Sharing out the kinetic energy in H₆⁵⁺ as a piece of the body-centred cubic lattice

Nuclei 1–6, each of charge 1, are fixed at (0,1,1), (1,0,2), (2,1,1), (2,3,1), (3,0,0) and (3,2,2), in units of 2/√3. An electron in ℝ³, at distances r₁, …, r₆ from them, has H = −½Δ − 1/r₁ − … − 1/r₆ in atomic units. How well do fragments of fewer than 6 nuclei bound its ground energy E from below?

Bounds are rounded outwards (lower ones down, upper ones up). Gaps, and the percentages of them closed, come from the printed bounds.

The point group Cs makes the sites within {1,4} and {2,6} equivalent. The distances are
site | to 1 | to 2 | to 3 | to 4 | to 5 | to 6
1 | 0 | 2 | 2.31 | 3.27 | 3.83 | 3.83
2 | 2 | 0 | 2 | 3.83 | 3.27 | 3.27
3 | 2.31 | 2 | 0 | 2.31 | 2 | 2
5 | 3.83 | 3.27 | 2 | 3.83 | 0 | 3.27

If H is an average of Hamiltonians with charges on fewer sites, E is at least the average of their ground energies, since H's ground state is a trial state for each of these fragments. If each fragment's weight is shared among its images under Cs, it's enough to match the total charges 2 on {1,4}, 2 on {2,6}, 1 on {3} and 1 on {5}. Single atoms do best with charge 6 each and the weights 1/3, 1/3, 1/6 and 1/6, which gives E ≥ −18. For more sites, a search with linear programs picks weights, and charges in steps of 0.5. Beyond pairs it skips some sets of sites, favouring the most spread out. Pairs are certified in spheroidal coordinates, larger fragments by Birman–Schwinger.

With nearest-neighbour pairs:
−½Δ − 3/r₁ − 3/r₂ (sites 2 apart) ≥ −6.108, weight 2/3
−½Δ − 3/r₃ − 3/r₅ (sites 2 apart) ≥ −6.108, weight 1/3
The charges add up: (2/3)(3) = 2 on {1,4}; (2/3)(3) = 2 on {2,6}; (1/3)(3) = 1 on {3}; (1/3)(3) = 1 on {5}. So E ≥ −(2/3)(6.108) − (1/3)(6.108) ≥ −6.108.

With all pairs:
−½Δ − 3/r₁ − 3/r₃ (sites 2.31 apart) ≥ −5.853, weight 1/3
−½Δ − 3/r₁ − 3/r₅ (sites 3.83 apart) ≥ −5.286, weight 1/3
−½Δ − 3/r₂ − 3/r₆ (sites 3.27 apart) ≥ −5.425, weight 1/3
The charges add up: (1/3)(3) + (1/3)(3) = 2 on {1,4}; (1/3)(6) = 2 on {2,6}; (1/3)(3) = 1 on {3}; (1/3)(3) = 1 on {5}. So E ≥ −(1/3)(5.853) − (1/3)(5.286) − (1/3)(5.425) ≥ −5.522.

With triples:
−½Δ − 2/r₁ − 2/r₃ − 2/r₄ (sites 2.31, 3.27, 2.31 apart) ≥ −3.842, weight 1/2
−½Δ − 2/r₂ − 2/r₅ − 2/r₆ (sites 3.27, 3.27, 3.27 apart) ≥ −3.314, weight 1/2
The charges add up: (1/2)(4) = 2 on {1,4}; (1/2)(4) = 2 on {2,6}; (1/2)(2) = 1 on {3}; (1/2)(2) = 1 on {5}. So E ≥ −(1/2)(3.842) − (1/2)(3.314) ≥ −3.578.

With quadruples:
−½Δ − 1.5/r₁ − 1.5/r₂ − 1.5/r₄ − 1.5/r₆ (sites 2, 3.27, 3.83, 3.83, 3.27, 2 apart) ≥ −2.990, weight 1/3
−½Δ − 1.5/r₁ − 1.5/r₃ − 1.5/r₅ − 1.5/r₆ (sites 2.31, 3.83, 3.83, 2, 2, 3.27 apart) ≥ −3.329, weight 2/3
The charges add up: (1/3)(3) + (2/3)(1.5) = 2 on {1,4}; (1/3)(3) + (2/3)(1.5) = 2 on {2,6}; (2/3)(1.5) = 1 on {3}; (2/3)(1.5) = 1 on {5}. So E ≥ −(1/3)(2.990) − (2/3)(3.329) ≥ −3.216.

All 6 nuclei together, with 10 Sturmian shells each, give −2.8798 ≤ E ≤ −2.8711 in 3.0 s. Gaps are measured from −2.8711.
fragments | site sets tried | lower | gap/(−E) | previous gap closed | added time
atoms | 4 | −18 | 527% | – | –
nearest-neighbour pairs | 3 | −6.108 | 113% | 79% | 0.1 s
all pairs | 9 | −5.522 | 92% | 18% | 0.3 s
triples | 10 | −3.578 | 25% | 73% | 11 s
quadruples | 6 | −3.216 | 12% | 51% | 18 s

By weight, the chosen pairs are 3.14 apart, against 2.87 over all 15 pairs. Searching again without one pair and its equivalents takes −5.522 to −5.560 for {1,3}, −5.522 for {1,5} and −5.522 for {2,6}. The pair bound lets each fragment choose its own state, with these uncertified moments:
state | ⟨−½Δ⟩ | ⟨1/r⟩ at 1,4 | ⟨1/r⟩ at 2,6 | ⟨1/r⟩ at 3 | ⟨1/r⟩ at 5
{1,3}, charges 3, 3 | 4.27 | 1.69 | – | 1.69 | –
{1,5}, charges 3, 3 | 4.49 | 1.63 | – | – | 1.63
{2,6}, charges 3, 3 | 4.46 | – | 1.65 | – | –
all 6 | 0.65 | 0.469 | 0.549 | 1.05 | 0.445
On average they pay 4.41 of kinetic energy for 9.93 of attraction, where the real state pays 0.65 for 3.5.

The nuclei repel by at least 5.635, so the −6.108 from nearest-neighbour pairs, unlike the atoms' bound, puts this geometry above −0.5, the energy of hydrogen and 5 distant bare nuclei.